Critical couplings of two, three and many bosons with the attraction r·e^(−r) + (1/r)e^(−2r)

In the 3D continuum (ħ = 1), N bosons have H = Σ pᵢ²/2 − gΣ v(rᵢⱼ), with v = r·e^(−r) + (1/r)e^(−2r). Let g(N) be the infimum of the g at which H takes negative values. Bound g(3), and compare with g(2).

Final and intermediate bounds are rounded outwards (lower ones down, upper ones up), with the terms of ⟨v⟩ rounded down and the closing ranges of g inwards. Gaps come from the printed bounds.

1. Reduction to a pair. Since Σ pᵢ² ≥ Σ (pᵢ − pⱼ)²/N, H is at least 2/N of a sum of two-body Hamiltonians with coupling Ng/2. So g(N) ≥ 2g(2)/N. As v ≥ 0, by Birman and Schwinger 1/g(2) is the largest eigenvalue of the s-wave kernel K = √v(r)·min(r, r′)·√v(r′) on r > 0. No eigenvalue is negative, so the largest lies between tr K²/tr K and √(tr K²) ≤ tr K.

2. The trace. tr K = ∫rv dr = 2 + 1/2 = 5/2, so g(2) ≥ 0.4 and g(3) ≥ 2·0.4/3 = 4/15 ≥ 0.2666.

3. The trace of the square. tr K² = 2∫vI dr, where I = ∫₀ʳ s²v ds = 25/4 − (6 + 6r + 3r² + r³)e^(−r) − (1/4 + r/2)e^(−2r). The 1/r terms give ∫Σ c·e^(−ar)dr/r = −Σ c ln a, as Σc = 0. Collecting equal exponents, tr K² = 2(25/4 − 39/8 − 89/36 − 1/8 − (25/4)·ln(2) + 6·ln(3) + (1/4)·ln(4)) ≈ 2.7677. So 0.6010 ≤ 1/√(tr K²) ≤ g(2) ≤ tr K/tr K² ≤ 0.9033, and g(3) ≥ 2·0.6010/3 = 601/1500 ≥ 0.4006.

4. Three bosons. In exp(−(1/8)(r₁₂ + r₁₃ + r₂₃)), integrating out the third particle gives r₁₂ the density (r²/56 + r³/224 + r⁴/2688)e^(−r/2), so ⟨v⟩ ≥ 0.021164 + 0.014109 + 0.003919 + 0.002857 + 0.000571 + 0.000057 = 0.042677. By parts, the kinetic energy for each pair is (1/8)⟨1/r⟩ = 5/224, and ⟨H⟩ < 0 once g⟨v⟩ exceeds it. So g(3) ≤ (5/224)/0.042677 ≤ 0.5231.

5. Many bosons. With all in e^(−r/3), r₁₂ has the density (r²/54 + r³/81 + 2r⁴/729)e^(−2r/3), so ⟨v⟩ ≥ 0.0144 + 0.02304 + 0.01536 + 0.002604 + 0.001302 + 0.000325 = 0.057031. The relative kinetic energy is (1/18)(N − 1), against gN(N − 1)⟨v⟩/2. So N·g(N) ≤ (1/9)/0.057031 ≤ 1.949, while step 1 gives N·g(N) ≥ 1.202.

Result: 0.4006 ≤ g(3) ≤ 0.5231. Relative to the lower bound on g(2), 0.6010, the gaps are 42.7% (trace) and 20.4% (trace of the square). For 0.5231 < g < 0.6010, three bind and two don't. For 0.3898 < g < 0.4006, five have negative energy and three don't. Numerically g(2) ≈ 0.6178 (uncertified).

Second case. N bosons have H = Σ pᵢ²/2 − gΣ v(rᵢⱼ), with v = r·e^(−r) + (4/r)e^(−2r).

1. Reduction to a pair. As in the last case.

2. The trace. tr K = ∫rv dr = 2 + 2 = 4, so g(2) ≥ 0.25 and g(3) ≥ 2·0.25/3 = 1/6 ≥ 0.1666.

3. The trace of the square. tr K² = 2∫vI dr, where I = ∫₀ʳ s²v ds = 7 − (6 + 6r + 3r² + r³)e^(−r) − (1 + 2r)e^(−2r). Collecting equal exponents, tr K² = 2(7 − 39/8 − 89/9 − 2 − 28·ln(2) + 24·ln(3) + 4·ln(4)) ≈ 5.4797. So 0.4271 ≤ 1/√(tr K²) ≤ g(2) ≤ tr K/tr K² ≤ 0.7300, and g(3) ≥ 2·0.4271/3 ≥ 0.2847.

4. Three bosons. In exp(−0.2(r₁₂ + r₁₃ + r₂₃)), integrating out the third particle gives r₁₂ the density (64r²/875 + 128r³/4375 + 256r⁴/65625)e^(−0.8r), so ⟨v⟩ ≥ 0.04180 + 0.03716 + 0.01376 + 0.03731 + 0.01066 + 0.00152 = 0.14221. By parts, the kinetic energy for each pair is 0.2⟨1/r⟩ = 2/35, and ⟨H⟩ < 0 once g⟨v⟩ exceeds it. So g(3) ≤ (2/35)/0.14221 ≤ 0.4019.

5. Many bosons. With all in e^(−r/2), r₁₂ has the density (r²/16 + r³/16 + r⁴/48)e^(−r), so ⟨v⟩ ≥ 0.02343 + 0.04687 + 0.03906 + 0.02777 + 0.01851 + 0.00617 = 0.16181. The relative kinetic energy is (1/8)(N − 1), against gN(N − 1)⟨v⟩/2. So N·g(N) ≤ (1/4)/0.16181 ≤ 1.546, while step 1 gives N·g(N) ≥ 0.8542.

Result: 0.2847 ≤ g(3) ≤ 0.4019. Relative to the lower bound on g(2), 0.4271, the gaps are 55.1% (trace) and 27.4% (trace of the square). For 0.4019 < g < 0.4271, three bind and two don't. For 0.2577 < g < 0.2847, six have negative energy and three don't. Numerically g(2) ≈ 0.4553 (uncertified).

Third case. N bosons have H = Σ pᵢ²/2 − gΣ v(rᵢⱼ), with v = r·e^(−r) + (12/r)e^(−2r).

1. Reduction to a pair. As in the last case.

2. The trace. tr K = ∫rv dr = 2 + 6 = 8, so g(2) ≥ 0.125 and g(3) ≥ 2·0.125/3 = 1/12 ≥ 0.0833.

3. The trace of the square. tr K² = 2∫vI dr, where I = ∫₀ʳ s²v ds = 9 − (6 + 6r + 3r² + r³)e^(−r) − (3 + 6r)e^(−2r). Collecting equal exponents, tr K² = 2(9 − 39/8 − 89/3 − 18 − 108·ln(2) + 72·ln(3) + 36·ln(4)) ≈ 21.210. So 0.2171 ≤ 1/√(tr K²) ≤ g(2) ≤ tr K/tr K² ≤ 0.3772, and g(3) ≥ 2·0.2171/3 ≥ 0.1447.

4. Three bosons. In exp(−(1/2)(r₁₂ + r₁₃ + r₂₃)), integrating out the third particle gives r₁₂ the density (8r²/7 + 8r³/7 + 8r⁴/21)e^(−2r), so ⟨v⟩ ≥ 0.0846 + 0.1128 + 0.0627 + 0.8571 + 0.4285 + 0.1071 = 1.6528. By parts, the kinetic energy for each pair is (1/2)⟨1/r⟩ = 5/14, and ⟨H⟩ < 0 once g⟨v⟩ exceeds it. So g(3) ≤ (5/14)/1.6528 ≤ 0.2161.

5. Many bosons. With all in e^(−4r/3), r₁₂ has the density (32r²/27 + 256r³/81 + 2048r⁴/729)e^(−8r/3), so ⟨v⟩ ≥ 0.0393 + 0.1144 + 0.1387 + 0.6530 + 0.7463 + 0.4264 = 2.1181. The relative kinetic energy is (8/9)(N − 1), against gN(N − 1)⟨v⟩/2. So N·g(N) ≤ (16/9)/2.1181 ≤ 0.8394, while step 1 gives N·g(N) ≥ 0.4342.

Result: 0.1447 ≤ g(3) ≤ 0.2161. Relative to the lower bound on g(2), 0.2171, the gaps are 61.2% (trace) and 32.9% (trace of the square). For 0.2161 < g < 0.2171, three bind and two don't. For 0.1399 < g < 0.1447, six have negative energy and three don't. Numerically g(2) ≈ 0.2314 (uncertified).